Anticommuting sets for the transverse-field Ising model on an infinite decorated chain of three sites per cell

Each site has a spin ½ with Pauli matrices X, Y, Z, and a string is a product of these. H is the sum of h over all shifts of the site numbers by multiples of 3. Enclose the ground-state energy per cell, e₀, for
  (a) h = 2Z₁Z₃ + Z₂Z₃ + 3Z₂Z₄ + 2Z₂Z₅ + Z₃Z₄ + 2Z₃Z₅ − 5X₁ − 2X₂ − 5X₃
  (b) h = −2Z₁Z₃ − 2Z₂Z₃ − 2Z₂Z₄ − 2Z₂Z₅ − 2Z₃Z₄ − 2Z₃Z₅ − X₁ − X₂ − X₃
  (c) h = −3Z₁Z₃ − 3Z₂Z₃ − 3Z₂Z₄ − 4Z₂Z₅ − 3Z₃Z₄ − 2Z₃Z₅ − 3X₁ − X₂ − X₃

Bounds are rounded outwards (lower ones down, upper ones up). Percentages come from the rounded numbers as printed.

(a) Giving each term its own lowest eigenvalue, e₀ ≥ −23. After averaging the state over shifts, a string and its shifts have the same mean. These terms anticommute:
  Z₁Z₃ with X₁, X₃
  Z₂Z₃ with X₂, X₃
  Z₂Z₄ with X₂, X₄
  Z₂Z₅ with X₂, X₅
  Z₃Z₄ with X₃, X₄
  Z₃Z₅ with X₃, X₅
A sum Σ aP of mutually anticommuting strings squares to Σ a², so it is at least −√(Σ a²). Splitting the terms into such groups,
  −2X₂ + 2Z₂Z₅ ≥ −√(4 + 4) = −2√2
  −5X₃ + 2Z₁Z₃ ≥ −√(25 + 4) = −√29
  −5X₄ + 3Z₂Z₄ ≥ −√(25 + 9) = −√34
  Z₂Z₃ + Z₃Z₄ + 2Z₃Z₅ ≥ −4 (term by term)
and e₀ ≥ −4 − 2√2 − √29 − √34 ≥ −18.0446.

Putting a = ⟨P⟩ gives Σ⟨P⟩² ≤ 1 on any such set. These inequalities can be added with weights, even where the sets overlap. The weighted sets
  3 × {Z₁Z₃, X₁}
  1 × {Z₁Z₃, X₃}
  2 × {Z₂Z₃, X₃}
  6 × {Z₂Z₄, X₄}
  2 × {Z₃Z₄, X₃}
  4 × {Z₂Z₅, X₂}
  4 × {Z₃Z₅, X₃}
add up to 4⟨Z₁Z₃⟩² + 2⟨Z₂Z₃⟩² + 6⟨Z₂Z₄⟩² + 4⟨Z₂Z₅⟩² + 2⟨Z₃Z₄⟩² + 4⟨Z₃Z₅⟩² + 9⟨X₁⟩² + 4⟨X₂⟩² + 9⟨X₃⟩² ≤ 22. By Cauchy–Schwarz, with each squared coupling divided by its coefficient in that sum,
  ⟨h⟩² ≤ 22·(4/4 + 1/2 + 9/6 + 4/4 + 1/2 + 4/4 + 25/9 + 4/4 + 25/9) = 2387/9,
so e₀ ≥ −16.2857.

For an upper bound, start from the state with X₁ = X₂ = X₃ = 1, repeated every three sites. With c = cos θ and s = sin θ, U = exp(iθG/2) has U†PU = cP + i·sPG if P anticommutes with G. Apply U, with all its repeats, in turn for
  G = Z₂Y₄, c₁ = 12/13, s₁ = −5/13
  G = Y₃Z₅, c₂ = 24/25, s₂ = −7/25
  G = Z₁Y₃, c₃ = 40/41, s₃ = −9/41
Only products of the fixed strings have nonzero means in the starting state, so ⟨Z₁Z₃⟩ = c₂s₃ = −216/1025, ⟨Z₂Z₃⟩ = ⟨Z₂Z₅⟩ = ⟨Z₃Z₄⟩ = 0, ⟨Z₂Z₄⟩ = s₁ = −5/13, ⟨Z₃Z₅⟩ = s₂c₃ = −56/205, ⟨X₁⟩ = c₁c₃ = 480/533, ⟨X₂⟩ = c₁c₂ = 288/325, ⟨X₃⟩ = c₂c₃ = 192/205. This gives ⟨h⟩ = 2·(−216/1025) + 3·(−5/13) + 2·(−56/205) − 5·(480/533) − 2·(288/325) − 5·(192/205) ≤ −13.0796.

Hence −16.2857 ≤ e₀ ≤ −13.0796, a gap of 25% of the trial energy's depth below the spectrum's mean (at 0). A ring of 12 sites gives −13.648 (uncertified).

(b) Term by term, e₀ ≥ −15. Grouping the terms,
  −X₁ − 2Z₁Z₃ ≥ −√(1 + 4) = −√5
  −X₂ − 2Z₂Z₃ ≥ −√(1 + 4) = −√5
  −X₃ − 2Z₃Z₄ ≥ −√(1 + 4) = −√5
  −2Z₂Z₄ − 2Z₂Z₅ − 2Z₃Z₅ ≥ −6 (term by term)
and e₀ ≥ −6 − 3√5 ≥ −12.7083.

The weighted sets
  1 × {Z₁Z₃, X₁}
  1 × {Z₂Z₃, X₂}
  1 × {Z₂Z₄, X₄}
  1 × {Z₃Z₄, X₃}
  1 × {Z₂Z₅, X₂}
  1 × {Z₃Z₅, X₃}
add up to ⟨Z₁Z₃⟩² + ⟨Z₂Z₃⟩² + ⟨Z₂Z₄⟩² + ⟨Z₂Z₅⟩² + ⟨Z₃Z₄⟩² + ⟨Z₃Z₅⟩² + 2⟨X₁⟩² + 2⟨X₂⟩² + 2⟨X₃⟩² ≤ 6. By Cauchy–Schwarz,
  ⟨h⟩² ≤ 6·(4 + 4 + 4 + 4 + 4 + 4 + 1/2 + 1/2 + 1/2) = 153,
so e₀ ≥ −3√17 ≥ −12.3694.

For an upper bound, take the state (unnormalized, with Z = 1 on ↑), repeated every three sites:
  |↓↑↓⟩ + 7|↓↓↓⟩ on sites 3, 4 and 5, with ⟨X₃⟩ = ⟨X₅⟩ = 0, ⟨Z₃⟩ = ⟨Z₅⟩ = −1, ⟨X₄⟩ = 7/25, ⟨Z₄⟩ = −24/25, ⟨Z₃Z₄⟩ = 24/25, ⟨Z₃Z₅⟩ = 1
A term's mean is the product of its parts' means in the blocks. This gives ⟨h⟩ = −2·(−24/25)·(−1) − 2·(−1)·(−1) − 2·(−1)·(−24/25) − 2·(−1)·(−1) − 2·(24/25) − 2 − 7/25 = −12.04.

Hence −12.3694 ≤ e₀ ≤ −12.04, a gap of 2.7% of the trial energy's depth below the spectrum's mean (at 0). A ring of 12 sites gives −12.196.

(c) Term by term, e₀ ≥ −23. Grouping the terms,
  −3X₁ − 3Z₁Z₃ ≥ −√(9 + 9) = −3√2
  −X₂ − 4Z₂Z₅ ≥ −√(1 + 16) = −√17
  −X₃ − 3Z₂Z₃ ≥ −√(1 + 9) = −√10
  −3Z₂Z₄ − 3Z₃Z₄ − 2Z₃Z₅ ≥ −8 (term by term)
and e₀ ≥ −8 − 3√2 − √10 − √17 ≥ −19.5281.

The weighted sets
  3 × {Z₁Z₃, X₁}
  1 × {Z₂Z₃, X₂}
  2 × {Z₂Z₃, X₃}
  3 × {Z₂Z₄, X₄}
  3 × {Z₃Z₄, X₄}
  4 × {Z₂Z₅, X₂}
  2 × {Z₃Z₅, X₃}
add up to 3⟨Z₁Z₃⟩² + 3⟨Z₂Z₃⟩² + 3⟨Z₂Z₄⟩² + 4⟨Z₂Z₅⟩² + 3⟨Z₃Z₄⟩² + 2⟨Z₃Z₅⟩² + 9⟨X₁⟩² + 5⟨X₂⟩² + 4⟨X₃⟩² ≤ 18. By Cauchy–Schwarz,
  ⟨h⟩² ≤ 18·(9/3 + 9/3 + 9/3 + 16/4 + 9/3 + 4/2 + 9/9 + 1/5 + 1/4) = 3501/10,
so e₀ ≥ −18.7110.

For an upper bound, take the state, repeated every three sites:
  |↓↓↑⟩ + 6|↓↓↓⟩ on sites 2, 3 and 4, with ⟨X₂⟩ = ⟨X₃⟩ = 0, ⟨Z₂⟩ = ⟨Z₃⟩ = −1, ⟨X₄⟩ = 12/37, ⟨Z₄⟩ = −35/37, ⟨Z₂Z₃⟩ = 1, ⟨Z₂Z₄⟩ = ⟨Z₃Z₄⟩ = 35/37
This gives ⟨h⟩ = −3·(−35/37)·(−1) − 3 − 3·(35/37) − 4·(−1)·(−1) − 3·(35/37) − 2·(−1)·(−1) − 3·(12/37) = −684/37 ≤ −18.4864.

Hence −18.7110 ≤ e₀ ≤ −18.4864, a gap of 1.2% of the trial energy's depth below the spectrum's mean (at 0). A ring of 12 sites gives −18.566.